Choosing N-representability conditions beyond P, Q and G: 10 electrons in 8 orbitals of formaldonitrone with its C–H5 bond stretched to 2.35 Å

Formaldonitrone (CH₃NO, SMILES C=[NH+][O-]), with its C–H5 bond stretched from 1.07 to 2.35 Å. It lies in the xy plane. Bond lengths in Å: C–N 1.29; N–O 1.24; C–H4 1.08. We keep 10 electrons in 8 atom-centred combinations of RHF/6-31G* orbitals, and freeze the other 14. They are 1 = sp(C→H4), 2 = s(H4), 3 = sp(C→H5), 4 = s(H5), 5 = pz(C), 6 = pz(N), 7 = p(O), 8 = pz(O).

H = Σ h_pq E_pq + ½ Σ (pq|rs)(E_pq E_rs − δ_qr E_ps), where E_pq = a_p†a_q + b_p†b_q, and a and b annihilate up and down electrons. Our bounds are for this finite model, defined by these rounded integrals, with h_pq = h_qp, (pq|rs) = (qp|rs) = (rs|pq) and all others zero. Repulsion integrals under 3 were replaced by their mean field. All energies are in millihartree.
h11 = −3669, h22 = −2845, h33 = −3384, h44 = −2077, h55 = −3403, h66 = −3559, h77 = −3814, h88 = −3804, h12 = −433, h13 = 17, h14 = −4, h17 = 2, h23 = 44, h24 = −16, h27 = −2, h34 = −1, h37 = 16, h47 = 2, h56 = −107, h58 = −23, h68 = −130
(11|11) = 835, (11|22) = 510, (11|33) = 564, (11|44) = 219, (11|55) = 611, (11|66) = 325, (11|77) = 226, (11|88) = 218, (22|22) = 819, (22|33) = 342, (22|44) = 171, (22|55) = 376, (22|66) = 242, (22|77) = 205, (22|88) = 198, (33|33) = 648, (33|44) = 278, (33|55) = 539, (33|66) = 330, (33|77) = 214, (33|88) = 208, (44|44) = 630, (44|55) = 222, (44|66) = 171, (44|77) = 125, (44|88) = 123, (55|55) = 606, (55|66) = 357, (55|77) = 229, (55|88) = 223, (66|66) = 757, (66|77) = 372, (66|88) = 376, (77|77) = 754, (77|88) = 693, (88|88) = 786
(12|12) = 13, (13|13) = 51, (15|15) = 81, (23|23) = 12, (25|25) = 5, (34|34) = 7, (35|35) = 45, (56|56) = 6, (68|68) = 5, (78|78) = 38
(11|12) = 9, (11|13) = −17, (11|23) = −5, (11|24) = −4, (11|34) = −22, (11|37) = 8, (11|56) = −13, (11|58) = 9, (11|68) = −4, (22|12) = 16, (22|13) = −21, (22|14) = 4, (22|23) = −47, (22|24) = −8, (22|27) = −4, (22|34) = −8, (22|56) = −5, (22|58) = 4, (33|12) = −11, (33|13) = 19, (33|17) = 3, (33|23) = 30, (33|34) = −13, (33|37) = 5, (33|56) = −6, (33|58) = 6, (33|68) = −6, (44|13) = 15, (44|14) = −4, (44|23) = 12, (44|34) = −13, (44|37) = 3, (55|12) = −6, (55|13) = −6, (55|23) = 13, (55|34) = −16, (55|37) = 3, (55|56) = −3, (55|58) = 7, (55|68) = −6, (66|12) = −4, (66|13) = −28, (66|14) = 3, (66|23) = 11, (66|34) = −9, (66|37) = −4, (66|56) = −13, (66|68) = −9, (77|13) = −19, (77|23) = −3, (77|27) = −5, (77|34) = −5, (77|47) = −3, (77|56) = −6, (77|58) = 5, (88|13) = −18, (88|27) = −5, (88|34) = −5, (88|47) = −3, (88|56) = −7, (88|58) = 6
(12|23) = −5, (13|14) = −5, (13|17) = 3, (13|56) = −4, (15|16) = −8, (15|25) = 4, (15|35) = 24, (15|36) = −5, (15|57) = −3, (16|35) = −4, (25|35) = 3, (35|36) = −3

How cheaply can we bound the energy E of the lowest singlet to within 1? The variational 2-RDM (two-electron reduced density matrix) lower bound, or bootstrap, is a semidefinite program. Its unknowns are the one- and two-body moments (expectation values), and it minimizes ⟨H⟩ under conditions that the true state meets. The moments that it finds, the minimizer, need not be those of any state. They can be taken real, and averaged over spin rotations and the changes of orbitals' signs that leave H unchanged. We start with the sum rules ⟨N⟩ = 10, ⟨E_pq N⟩ = 10⟨E_pq⟩ and ⟨S²⟩ = 0, and with ⟨O†O⟩ ≥ 0 for every O that removes two electrons (the P condition), adds two (Q) or moves one (G). At each step we try further conditions, going on to larger ones, up to a limit, if none gains much. We shortlist them by their results, and from that list keep the cheapest that meets the target, or else the cheapest that gains at least three quarters as much as the best.

For orbital 1, say, α1 = a1†a1, β1 = b1†b1, α1′ = 1 − α1, n1 = E11, m1 = 2 − n1, q1 = n1 − 1, S1 is its spin, and z1 and s1 project on zero and single occupation. A configuration lists the number of electrons in each orbital. The upper bound comes from a trial state, here the lowest singlet eigenvector, at −20495.85. Its main configurations, with their weights rounded down, are 11111122 23.1%, 20111122 12.4%, 11111221 10.0%, 02111122 5.2%, 20111221 4.8%, 11110222 4.8%. Numbers are computed in floating point unless they are called proved. Proved bounds are rounded outwards. Unproved energies and gains can be off by 1 in their last digit, as we round them so that they add up. Working uses the printed numbers, an expectation value given without working uses the unrounded moments, and a 0 may be a small number rounded.

Step 1. P, Q and G give −20505.77, which leaves a gap of 9.92. We show a few of the moments, rounded, in units of 10⁻⁴. We mostly pick ones that differ a lot from the trial state's, or that a test below depends on.
moment | meaning | trial state | minimizer
q3 | excess electrons in sp(C→H5) | 34 | 183
q5 | excess electrons in pz(C) | 615 | 506
q6m8 | excess electrons in pz(N) times holes in pz(O) | 2184 | 2243
S1·S2 | spin correlation of sp(C→H4) and s(H4) | −4139 | −4222
S3·S5 | spin correlation of sp(C→H5) and pz(C) | 672 | 837
E32 | an electron from s(H4) to sp(C→H5) | −1007 | −1051
E21m1 | an electron from sp(C→H4) to s(H4), times holes in sp(C→H4) | 3809 | 3769
Against the trial state, the minimizer changes the terms of H that move no electrons by −12.4. Among the others, it saves most on moving an electron from s(H4) to sp(C→H5) (−1.3), then a pair from sp(C→H4) to pz(C) (−1.1), then an electron from sp(C→H4) to sp(C→H5) (−1.0).

To find the numbered tests, we scan thousands of simple inequalities at the minimizer, and pick a few that it breaks, favouring short ones with a large estimated gain. For contrast, we sometimes add one that it meets.

Erdahl's T2 condition is ⟨O†O + OO†⟩ ≥ 0 for any sum O of products of a creator followed by two annihilators. The three-body terms cancel.
(1) This tests the amplitude for moving an electron from sp(C→H4) to s(H4) with the T2 operators u = b1†a1a2, v = b2†a1a2 and w = b5†a2a5, writing (u,v) for ⟨u†v + vu†⟩.
(u,u) = ⟨α1β1′α2 + α1′β1α2′⟩ = ⟨β1 − α1β1 + α1α2 − β1α2⟩ = 5869 − 3029 + 116 − 2931 = 25
(v,v) = ⟨α1α2β2′ + α1′α2′β2⟩ = ⟨β2 + α1α2 − α1β2 − α2β2⟩ = 4241 + 116 − 2931 − 1331 = 95
(w,w) = ⟨α2α5β5′ + α2′α5′β5⟩ = ⟨β5 + α2α5 − α2β5 − α5β5⟩ = 5253 + 2171 − 2377 − 1679 = 3368
(u,v) = ⟨b2†b1 − b2†b1α1 − b2†b1α2⟩ = 4759 − 2874 − 1938 = −53
(u,w) = ⟨a1†b5†b1a5⟩ = −220
(v,w) = ⟨a5†b2†b5a1⟩ = 49
For O = 17u + 8v + w, (O,O) = 289(25) + 64(95) + 3368 + 272(−53) + 34(−220) + 16(49) = −4439, which is impossible. The trial state gives 4882. Mixing in 4439/9321 ≈ 48% of the trial state would repair it, so alone it can close at most that much of the gap.

(2) X = m8 − q5 − q6, or 4 less the electrons in pz(C), pz(N) and pz(O), takes integer values, so X² ≥ X.
⟨X⟩ = ⟨m8 − q5 − q6⟩ = 3193 − 506 − 2510 = 177
⟨X²⟩ = ⟨2 + m8 − s5 − s6 + 2 z8 + 2 q5q6 − 2 q5m8 − 2 q6m8⟩ = 20000 + 3193 − 7148 − 5921 + 2(36) + 2(−1892) − 2(940) − 2(2243) = 46
⟨½X(X − 1)⟩ = ½(46) − ½(177) = −65.5, which is impossible. The trial state gives 13.1. So alone it can close at most 65.5/78.6 ≈ 83% of the gap.

(3) W = 5 S3·S4 − 3 S3·S5 vanishes unless sp(C→H5) has an unpaired electron. If only orbital 4 has one too, W ≥ −15/4, and if only 5 has, W ≥ −¾. If both have, W is ½ in the quartet and −4 or 3 in the doublets. So W ≥ −4 s3.
⟨4 s3 + 5 S3·S4 − 3 S3·S5⟩ = 4(8208) + 5(−6001) − 3(837) = 316, so it holds. The trial state gives 946.

T1 is like T2, but for products of three annihilators. T2′ extends T2 by letting each of its two squares add its own single annihilators, on any of the same orbitals, to O. Braces limit O to some orbitals. Three sets in braces give the orbitals for each of O's three factors. Doublet or quartet limits O to that spin. We can ask that a few orbitals have a positive reduced density matrix, with only the electron numbers and spins that the other orbitals can complete. Its higher moments are new unknowns, shared with any other condition on those orbitals.
A condition's cost is its number of Lagrange multipliers: one for an equation or inequality, and r(r + 1)/2 for each spin block with r rows, which makes 6304 for P, Q and G. Its least eigenvalue is that of its matrix at the current minimizer, in the moments' units, with a row for each distinct product of operators. Its gain is the rise in the bound when we add it and solve again. A density matrix has a row for each allowed state. Higher moments are chosen to make the least eigenvalue as large as possible, even where kept conditions share them.
To search for good orbitals for a type of condition, we estimate the gains of many choices, solve with up to three of the most promising, and list the best. Other candidates may just take the orbitals of a numbered test. In all we solve with 15 conditions, and list 10.
condition | cost | least eigenvalue | gain
(1) alone | 1 | – | 0.17
(3) alone | 1 | – | 0.00
(2) alone | 1 | – | 0.20
T2′ on {1,2} | 81 | −2.8 | 0.01
density matrix of {5,6,8} | 105 | −2.5 | 0.41
T1 on {1,3}{2,4}{1,2,3,4,7} | 336 | −63 | 1.03
doublet T1 on {4}{1,3,4,5}{1,3,5,6,8} | 351 | −108 | 1.07
T2 on {1,2,5} | 423 | −18 | 0.32
T1 on {1,2,3,4,5} | 875 | −65 | 1.54
density matrix of {1,2,3,5} | 902 | −0.96 | 2.02
We keep T1 on {1,2,3,4,5}, and the gap falls to 8.38.

Step 2.
moment | meaning | trial state | minimizer
q3 | excess electrons in sp(C→H5) | 34 | 147
s3 | sp(C→H5) singly occupied | 8241 | 8175
S3·S5 | spin correlation of sp(C→H5) and pz(C) | 672 | 808
E32 | an electron from s(H4) to sp(C→H5) | −1007 | −1035
E51² | a pair from sp(C→H4) to pz(C) | −80 | −220

(4) This tests the amplitude for moving an electron from p(O) to s(H5) with the T2 operators u = b3†a3a4, v = b5†a4a5 and w = b3†a3a7.
(u,u) = ⟨α3β3′α4 + α3′β3α4′⟩ = ⟨β3 − α3β3 + α3α4 − β3α4⟩ = 5074 − 986 + 204 − 4206 = 86
(v,v) = ⟨α4α5β5′ + α4′α5′β5⟩ = ⟨β5 + α4α5 − α4β5 − α5β5⟩ = 5277 + 2403 − 3006 − 1718 = 2956
(w,w) = ⟨α3β3′α7 + α3′β3α7′⟩ = ⟨α3 − α3β3 − α3α7′ + β3α7′⟩ = 5074 − 986 − 142 + 117 = 4063
(u,v) = ⟨a3†b5†b3a5⟩ = −539
(u,w) = ⟨a4†a7α3 − a4†a7β3⟩ = 544 − 261 = 283
(v,w) = 0
For O = 12u + 2v − w, (O,O) = 144(86) + 4(2956) + 4063 + 48(−539) − 24(283) − 4(0) = −4393, which is impossible. The trial state gives 5488. So alone it can close at most 4393/9881 ≈ 44% of the gap.

We solve with 16 conditions, and list 10.
condition | cost | least eigenvalue | gain
(4) alone | 1 | – | 0.13
T2 on {3,5}†{3,5}{4,7} | 172 | −31 | 0.14
T1 on {3,5,6,8} | 220 | −80 | 0.48
T2′ on {5,6,8} | 606 | −25 | 0.14
quartet T1 on {1,2,3,5,6,7,8} | 630 | −15 | 0.22
density matrix of {3,5,6,8} | 902 | −3.1 | 1.42
doublet T1 on {3,5,6}{1,4,6,8}{4,5,6,8} | 1431 | −111 | 1.33
quartet T1 | 1596 | −17 | 0.35
T1 on {1,2,3,5,6,8} | 2695 | −97 | 1.97
T2 on {3,4,5,6,8}†{3,4,5}{3,4,5,6} | 3315 | −83 | 0.51
We keep T1 on {1,2,3,5,6,8}, and the gap falls to 6.41.

Step 3.
moment | meaning | trial state | minimizer
q4 | excess electrons in s(H5) | −9 | 59
S3·S5 | spin correlation of sp(C→H5) and pz(C) | 672 | 793
S4·S6 | spin correlation of s(H5) and pz(N) | 412 | 516
E31 | an electron from sp(C→H4) to sp(C→H5) | 978 | 1005
E51² | a pair from sp(C→H4) to pz(C) | −80 | −171

We solve with 11 conditions, and list 8.
condition | cost | least eigenvalue | gain
quartet T1 on {1,2,3,5,6,7,8} | 630 | −8.9 | 0.13
density matrix of {3,5,6,8} | 902 | −0.98 | 0.65
doublet T1 on {3,5,6}{1,4,5,6}{2,3,4,5,8} | 2775 | −81 | 1.01
doublet T1 on {3,5,6}{4,5,6}{1,2,3,4,6,7,8} | 2926 | −83 | 0.94
T2 on {3,4,5,6,8}†{4,5,6}{3,4,5,6} | 3315 | −54 | 0.15
T1 on {3,4,5}{1,3,5,6}{2,3,4,5,6,7,8} | 5263 | −84 | 1.47
T1 on {1,2,3,4,5,6,8} | 6958 | −88 | 1.81
T2 on {1,3,4,5,6,8}†{3,4,5}{3,4,6,8} | 8745 | −95 | 0.76
We keep T1 on {3,4,5}{1,3,5,6}{2,3,4,5,6,7,8}, and the gap falls to 4.94.

Step 4.
moment | meaning | trial state | minimizer
q3 | excess electrons in sp(C→H5) | 34 | 122
q4 | excess electrons in s(H5) | −9 | 57
S2·S5 | spin correlation of s(H4) and pz(C) | −218 | −290
E31 | an electron from sp(C→H4) to sp(C→H5) | 978 | 1027
E32 | an electron from s(H4) to sp(C→H5) | −1007 | −1024
Against the trial state, the minimizer changes the terms of H that move no electrons by −3.9. Among the others, it saves most on moving an electron from sp(C→H4) to sp(C→H5) (−1.3), then an electron from s(H4) to sp(C→H5) (−0.7), then an electron from p(O) to s(H4) (−0.6).

We solve with 10 conditions, and list 7.
condition | cost | least eigenvalue | gain
T1 on {1,2,3,4,5,7} | 2695 | −13 | 0.39
T2′ on {1,2,3,5} | 2928 | −13 | 0.18
doublet T1 on {2,5,6,8}{1,2,3,4,5}{1,3,4,5,6,8} | 5253 | −11 | 0.25
T1 on {1,2,3,4,5,6,8} | 6958 | −12 | 0.48
T2′ on {1,3,5,6,8} | 10455 | −42 | 0.64
all of T1 | 15792 | −21 | 1.42
T2 on {3,4,5,6,8}†{1,3,4,5,6}{1,3,4,5,6,8} | 18250 | −36 | 0.48
We keep all of T1, and the gap falls to 3.52.

Step 5.
moment | meaning | trial state | minimizer
q3 | excess electrons in sp(C→H5) | 34 | 96
q4 | excess electrons in s(H5) | −9 | 50
q5m8 | excess electrons in pz(C) times holes in pz(O) | 976 | 998
q6m7 | excess electrons in pz(N) times holes in p(O) | 78 | 105
E31 | an electron from sp(C→H4) to sp(C→H5) | 978 | 1016

(5) X = m7 + m8 − q5 − q6, or 6 less the electrons in pz(C), pz(N), p(O) and pz(O), takes integer values, so X² ≥ X.
⟨X⟩ = ⟨m7 + m8 − q5 − q6⟩ = 286 + 3158 − 610 − 2472 = 362
⟨X²⟩ = ⟨2 + m7 + m8 − s5 − s6 + 2 z7 + 2 z8 + 2 q5q6 − 2 q5m7 − 2 q5m8 − 2 q6m7 − 2 q6m8 + 2 m7m8⟩ = 20000 + 286 + 3158 − 7059 − 5906 + 2(0) + 2(40) + 2(−1926) − 2(−91) − 2(998) − 2(105) − 2(2190) + 2(14) = 331
⟨½X(X − 1)⟩ = ½(331) − ½(362) = −15.5, which is impossible. The trial state gives 11.5. So alone it can close at most 15.5/27 ≈ 57% of the gap.

We solve with 10 conditions, and list 8.
condition | cost | least eigenvalue | gain
(5) alone | 1 | – | 0.04
density matrix of {5,6,7,8} | 902 | −0.35 | 0.17
density matrix of {1,2,3,5} | 902 | −0.22 | 0.35
T1 on {1,2,3,4,5,6} | 2695 | 0.68 | 0.00
T2′ on {1,3,5,6,8} | 10455 | −30 | 0.45
T2 on {3,4,5,6,7,8}†{5,6,8}{2,3,4,6,7,8} | 22623 | −23 | 0.31
quartet T2 | 25200 | −25 | 0.95
T2 on {1,2,3,4,5,6,7,8}†{1,3,4,5,6,8}{1,3,4,5,6,8} | 48876 | −35 | 1.04
We keep quartet T2, and the gap falls to 2.57.

Step 6.
moment | meaning | trial state | minimizer
q3 | excess electrons in sp(C→H5) | 34 | 72
q4 | excess electrons in s(H5) | −9 | 28
S3·S6 | spin correlation of sp(C→H5) and pz(N) | −482 | −522
E31 | an electron from sp(C→H4) to sp(C→H5) | 978 | 1006
E32 | an electron from s(H4) to sp(C→H5) | −1007 | −1017

condition | cost | least eigenvalue | gain
quartet T1 | 1596 | 0 | 0.00
T2′ on {1,2,3,4,5,6} | 30201 | −19 | 0.57
T2 on {1,2,3,4,5,6,7,8}†{1,3,4,5,6,8}{1,3,4,5,6,8} | 48876 | −20 | 0.54
We keep T2′ on {1,2,3,4,5,6}, and the gap falls to 2.00.

Step 7.
moment | meaning | trial state | minimizer
m7 | holes in p(O) | 229 | 269
q3 | excess electrons in sp(C→H5) | 34 | 74
q4 | excess electrons in s(H5) | −9 | 24
E31 | an electron from sp(C→H4) to sp(C→H5) | 978 | 992
E32 | an electron from s(H4) to sp(C→H5) | −1007 | −1018
Against the trial state, the minimizer changes the terms of H that move no electrons by −2.35. Among the others, it saves most on moving an electron from sp(C→H4) to sp(C→H5) (−0.48), then an electron from s(H4) to sp(C→H5) (−0.39), then an electron from p(O) to sp(C→H5) (−0.29).

We solve with 4 conditions, and list 3.
condition | cost | least eigenvalue | gain
density matrix of {4,5,6,8} | 902 | −0.17 | 0.09
T2 on {1,2,3,4,5,6,7,8}†{1,3,4,5,6,8}{1,3,4,5,6,8} | 48876 | −17 | 0.44
T2 on {3,4,5,6,7,8}†{1,3,4,5,6,8}{1,3,4,5,6,7,8} | 49617 | −16 | 0.25
We keep T2 on {1,2,3,4,5,6,7,8}†{1,3,4,5,6,8}{1,3,4,5,6,8}, and the gap falls to 1.56.

In one more step we solve with 1 condition, but the one that we would keep narrows the gap by only 3%. We stop without it.

These seven additions cost 128902, and fall short of the target. Leaving out each addition in turn would lose 0.00, 0.00, 0.00, 0.24, 0.10, 0.47 and 0.44. For comparison, P, Q and G would leave 3.52 with all of T1 at a cost of 15792, or 0.34 with all of T2′ at a cost of 164856.

For the conditions that we kept, the Lagrange multipliers write H as a constant plus terms with nonnegative expectation values (a sum-of-squares certificate, too long to print). Rounding them and the trial state, checking in exact arithmetic and rounding the result outwards proves −20497.41 ≤ E ≤ −20495.84.
Evaluating the certificate in the trial state shows where the remaining gap is, rounded so as to add up: 0.01 in P, 0.10 in Q, 0.34 in G, 0.23 in all of T1, 0.17 in quartet T2, 0.26 in T2′ on {1,2,3,4,5,6} and 0.45 in T2 on {1,2,3,4,5,6,7,8}†{1,3,4,5,6,8}{1,3,4,5,6,8}. The other conditions have under 0.01 each.